Ground state of a quantum graph with two independent loops and seven Dirichlet ends

The wires are AB, AC, BC, BD, DE, DF, FG, FH, FI, GH, IJ, AO, CO, EO, EO, GO, HO, IO of length 1. On each, the Hamiltonian is −d²/dx². At an end marked O, ψ = 0. At the vertices A to J, ψ is continuous and its outgoing slopes add up to zero. Bound the lowest level λ₁.

Bounds are rounded outwards (lower ones down, upper ones up), and the tabulated energies are rounded up. Gaps come from the printed bounds.

The total length is 18, and cutting IJ would isolate a part from O, so rearrangement onto an interval with one free end gives λ₁ ≥ π²/1296 ≥ 0.00761.

The torsion function w solves −w″ = 1. Its vertex values, named after the vertices, obey Σ(own − neighbour's)/ℓ = Σℓ/2, summed over a vertex's wires, of lengths ℓ:

6A − 2B − 2C = 3
−2A + 6B − 2C − 2D = 3
−2A − 2B + 6C = 3
−2B + 6D − 2E − 2F = 3
−2D + 6E = 3
−D + 4F − G − H − I = 2
−2F + 6G − 2H = 3
−2F − 2G + 6H = 3
−2F + 6I − 2J = 3
−2I + 2J = 1

So (A, B, C, D, E, F, G, H, I, J) = (9, 12, 9, 12, 6, 12, 9, 9, 10, 12)/4.

wire | ℓ | w, with x from the first end | maximum | ∫w | ∫w²
AB | 1 | 9/4 + 5x/4 − x²/2 | 3 at B | 65/24 | 7.3833
AC | 1 | 9/4 + x/2 − x²/2 | 19/8 at x = 1/2 | 7/3 | 5.4458
BC | 1 | 3 − x/4 − x²/2 | 3 at B | 65/24 | 7.3833
BD | 1 | 3 + x/2 − x²/2 | 25/8 at x = 1/2 | 37/12 | 9.5083
DE | 1 | 3 − x − x²/2 | 3 at D | 7/3 | 5.6333
DF | 1 | 3 + x/2 − x²/2 | 25/8 at x = 1/2 | 37/12 | 9.5083
FG | 1 | 3 − x/4 − x²/2 | 3 at F | 65/24 | 7.3833
FH | 1 | 3 − x/4 − x²/2 | 3 at F | 65/24 | 7.3833
FI | 1 | 3 − x²/2 | 3 at F | 17/6 | 8.0500
GH | 1 | 9/4 + x/2 − x²/2 | 19/8 at x = 1/2 | 7/3 | 5.4458
IJ | 1 | 5/2 + x − x²/2 | 3 at J | 17/6 | 8.0500
AO | 1 | 9/4 − 7x/4 − x²/2 | 9/4 at A | 29/24 | 1.8833
CO | 1 | 9/4 − 7x/4 − x²/2 | 9/4 at C | 29/24 | 1.8833
EO | 1 | 3/2 − x − x²/2 | 3/2 at E | 5/6 | 0.8833
EO | 1 | 3/2 − x − x²/2 | 3/2 at E | 5/6 | 0.8833
GO | 1 | 9/4 − 7x/4 − x²/2 | 9/4 at G | 29/24 | 1.8833
HO | 1 | 9/4 − 7x/4 − x²/2 | 9/4 at H | 29/24 | 1.8833
IO | 1 | 5/2 − 2x − x²/2 | 5/2 at I | 4/3 | 2.3000

For a positive function, the least value of −w″/w is a lower bound (Barta), so λ₁ ≥ 1/max w ≥ 0.3200. As a trial state, w gives λ₁ ≤ ∫w/∫w² ≈ 37.500/92.775, at most 0.4043.

Grounding one more vertex (ψ = 0 there) gives a lowest level of at most λ₂. The new torsion function peaks at 2.881 for A, 93/34 for B, 2.881 for C, 12/5 for D, 20/7 for E, 2.312 for F, 2.774 for G, 2.774 for H, 2.810 for I and 2.973 for J. With F grounded it has A = 99/52, B = 30/13, C = 99/52, D = 21/13, E = 27/26, G = 3/4, H = 3/4, I = 1, J = 3/2 and peaks on AB and on BC, so Barta gives λ₂ ≥ 0.432.

The energy of w is 37.500/92.775 ≈ 0.4042, and its variance is 18/92.775 − 0.4042² ≈ 0.03064. Temple's bound is 0.4042 − 0.03064/(0.432 − 0.4042), which leaves nothing. Each further step solves −v″ = w and replaces w by v. The table gives its energy and variance, and Temple's bound both with λ₂ ≥ 0.432 and with λ₂ ≥ 0.633, which an exact count of levels proves.

step | upper | variance | lower, with 0.432 | with 0.633 | smaller gap/upper | time so far
1 | 0.40421 | 0.03064 | no bound | 0.2702 | 33% | <1 ms
2 | 0.39877 | 0.000245 | 0.3913 | 0.3977 | 0.27% | 2 ms
3 | 0.398608 | 1.436×10⁻⁵ | 0.398177 | 0.398546 | 0.016% | 4 ms
4 | 0.3985823 | 3.6×10⁻⁶ | 0.398474 | 0.398566 | 0.0041% | 6 ms